Frustrating spins 1/2 on a triangle of triangles

All 9 sites have spin s = 1/2. H = Σ J Sᵢ·Sⱼ over 12 bonds:
J = 2 on 1–2, 1–3, 4–5, 4–6
J = 1 on 1–9, 3–4, 7–8, 8–9
J = x on 2–3, 5–6, 6–7, 7–9
As x rises from 0, bound the first point x* at which the ground state's total spin changes.

Bounds are rounded outwards (lower ones down, upper ones up), and the intercepts and slopes of the states' lines are rounded up. Percentages come from the printed bounds.

Write H = A + xB. For x ≤ 0, Lieb–Mattis applies to the sublattices {1,4,8} and {2,3,5,6,7,9}, of spins 3×1/2 = 3/2 and 6×1/2 = 3, so S = 3/2. Let E be the lowest energy with S = 3/2, and F that of the other 4 sectors. Certified diagonalization (<0.1 s) gives, at x = 0:
S | multiplets | energy ≥ | slope ⟨B⟩ ≤
1/2 | 42 | −5.105 | 0.388
3/2 | 48 | −5.250 | 0.854
5/2 | 27 | −3.806 | 0.913
7/2 | 8 | −0.644 | 0.958
9/2 | 1 | 2.999 | 1.001

Split B into solvable pieces, with S(…) summing spins:
  S₇·S(6,9) ≥ −(1/2)×(1 + 1) = −1
  S₂·S₃ ≥ −(1/2)×(1/2 + 1) = −0.75
  S₅·S₆ ≥ −(1/2)×(1/2 + 1) = −0.75
So B ≥ −1 − 0.75 − 0.75 = −2.5. By Weyl, F ≥ −5.105 − 2.5x while E's state at x = 0 gives E ≤ −5.249 + 0.854x, so x* ≥ 0.144/3.354 ≥ 0.0429.

E and F are concave, so they lie above their chords and below their states' lines ⟨A⟩ + x⟨B⟩. The spin holds while one of E's lines is under F's chords, and has changed once one of F's lines is under E's chords. A coarse scan first finds the spin changed at x = 0.5, so start there.
x = 0.5: E ≥ −4.854 with line −5.192 + 0.678x, and F ≥ −4.976 (S = 1/2) with line −5.018 + 0.086x.
  −5.249 + 0.854x minus F's chord is −0.144 at 0 and 0.154 at 0.5, so x* ≥ 0.5×0.144/0.298 ≥ 0.241.
  −5.018 + 0.086x minus E's chord is 0.232 at 0 and −0.121 at 0.5, so x* ≤ 0.5×0.232/0.353 ≤ 0.329.
x = 0.3: E ≥ −5.002 with line −5.237 + 0.787x, and F ≥ −5.009 (S = 1/2) with line −5.079 + 0.238x.
  −5.237 + 0.787x minus F's chord is −0.132 at 0 and 0.0081 at 0.3, so x* ≥ 0.3×0.132/0.1401 ≥ 0.2826.
  −5.079 + 0.238x minus E's chord is 0.171 at 0 and −0.0056 at 0.3, so x* ≤ 0.3×0.171/0.1766 ≤ 0.2905.
x = 0.285: E ≥ −5.0137 with line −5.2392 + 0.7918x, and F ≥ −5.0124 (S = 1/2) with line −5.0827 + 0.2468x.
  [0, 0.285] is safe: at worst, at 0.285, −5.0135 < −5.0124.
  −5.2392 + 0.7918x minus F's chord is −0.001137 at 0.285 and 0.00734 at 0.3, so x* ≥ 0.285 + 0.015×0.001137/0.008477 ≥ 0.2870.
  −5.0827 + 0.2468x minus E's chord is 0.001338 at 0.285 and −0.00666 at 0.3, so x* ≤ 0.285 + 0.015×0.001338/0.007998 ≤ 0.2876.

So 0.2870 ≤ x* ≤ 0.2876. The width is 0.21% of the lower end, and Weyl's bound reached 15% of that end. To first order in x, S = 1/2 would cross at (−5.105 + 5.25)/(0.854 − 0.388) ≈ 0.311. Classical spins start to cant near 0.164. Further diagonalization finds a ground state with S = 1/2 at x = 0.289, 0.5, 1, 1.5, 2, 3, 5 and 10.